Two-photon Rabi model: bounds on ⟨σz⟩

A doublet (σz = ±1, σ₊ = σ₋† = |↑⟩⟨↓|) couples to an untruncated oscillator a. In units of a's quantum,
H = a†a + 2.5σz + 0.4(a² + a†²)(σ₊ + σ₋).
Enclose ⟨σz⟩ in the lowest of the states that H connects to |0,↓⟩ (no quanta).

Bounds are rounded outwards (lower ones down, upper ones up), and pivots are rounded down. Widths come from the printed numbers.

a²σ₊ annihilates |0,↓⟩, and a†²σ₊ and a†²σ₋ alternately generate |0,↓⟩, |2,↑⟩, |4,↓⟩, |6,↑⟩, |8,↓⟩, …. In this chain d(n) = ⟨n|H|n⟩ and β(n) = ⟨n−1|H|n⟩², counting sites from 0.
|4j,↓⟩: d(2j) = 4j − 2.5, β(2j) = 0.16(4j)(4j−1).
|4j+2,↑⟩: d(2j+1) = (4j+2) + 2.5 = 4j + 4.5, β(2j+1) = 0.16(4j+2)(4j+1).
Thus d = −2.5, 4.5, 1.5, 8.5, 5.5, 12.5, 9.5, 16.5, … and β = 0, 0.32, 1.92, 4.8, 8.96, 14.4, 21.12, 29.12, ….

The lowest state is a trial state for H + εσz, whose lowest level therefore obeys E(ε) ≤ E(0) + ε⟨σz⟩. So E(0) is needed from above, and E(±ε) from below. The state ψ = (200, −17, 7, −1) has Σψ² = 40339 and Σdψ² = −100000 + 1300.5 + 73.5 + 8.5 = −98617.5, and the links subtract 2(3400√0.32 + 119√1.92 + 7√4.8) ≥ 4207.1, so ⟨H⟩ ≤ (−98617.5 − 4207.1)/40339 ≤ −2.549. Its own value of σz, (−40000 + 289 − 49 + 1)/40339 ≈ −0.986, is no bound.

For ε = 0.05, d(2j) = 4j − 2.55 and d(2j+1) = 4j + 4.55. For any weight q > 0, a link can lower the energy by at most qψ(n)² + (β/q)ψ(n−1)², by a completed square. So H ≥ diag R, with R(n) = d(n) − q(n) − β(n+1)/q(n+1) and q(0) = 0. The weights q(2j) = 0.64(4j) and q(2j+1) = 0.64(4j+2) give
R(2j) = 4j − 2.55 − 0.64(4j) − 0.25(4j+1) = 0.44j − 2.8,
R(2j+1) = 4j + 4.55 − 0.64(4j+2) − 0.25(4j+3) = 0.44j + 2.52.
Beyond site 3, R(n) ≥ R(4) = −1.92 ≥ x = −2.5986, so there the pivots of H − x, eliminated inwards by p(n) = d(n) − x − β(n+1)/p(n+1), are at least q(n). From q(4) = 5.12, rounding down:
p(3): 11.1486 − 8.96/5.12 → 9.3986
p(2): 4.0486 − 4.8/9.3986 → 3.5378
p(1): 7.1486 − 1.92/3.5378 → 6.6058
p(0): 0.0486 − 0.32/6.6058 → 0.0001
All are positive, so E(0.05) ≥ −2.5986.

For ε = −0.05, d(2j) = 4j − 2.45 and d(2j+1) = 4j + 4.45. The same q gives R(2j) = 0.44j − 2.7 and R(2j+1) = 0.44j + 2.42. Beyond site 3, R(n) ≥ R(4) = −1.82 ≥ x = −2.5001, and from q(4) = 5.12:
p(3): 10.9501 − 8.96/5.12 → 9.2001
p(2): 4.0501 − 4.8/9.2001 → 3.5283
p(1): 6.9501 − 1.92/3.5283 → 6.4059
p(0): 0.0501 − 0.32/6.4059 → 0.0001
So E(−0.05) ≥ −2.5001.

Hence ⟨σz⟩ ≥ (−2.5986 + 2.549)/0.05 = −0.992 and ⟨σz⟩ ≤ (−2.549 + 2.5001)/0.05 = −0.978. With more digits in the energies:
last site kept | ε | lower | upper | width/range of σz
1 | ±0.1 | −1.04 | −0.92 | 0.060
1 | ±0.01 | −1.53 | −0.44 | 0.55
1 | ±0.001 | −6.4 | 4.4 | 5.4
3 | ±0.1 | −0.9863 | −0.9834 | 0.0015
3 | ±0.01 | −0.995 | −0.975 | 0.010
3 | ±0.001 | −1.08 | −0.89 | 0.095
10 | ±0.1 | −0.98536 | −0.98443 | 4.7e-4
10 | ±0.01 | −0.984957 | −0.984864 | 4.7e-5
10 | ±0.001 | −0.984917 | −0.984905 | 6.0e-6

The curvature −E″(0) ≈ 0.0092 adds about 0.0092|ε| to the width at small ε, while errors in the energies are divided by |ε|. From the row with last site 10 and ε = ±0.001, −0.984917 ≤ ⟨σz⟩ ≤ −0.984905.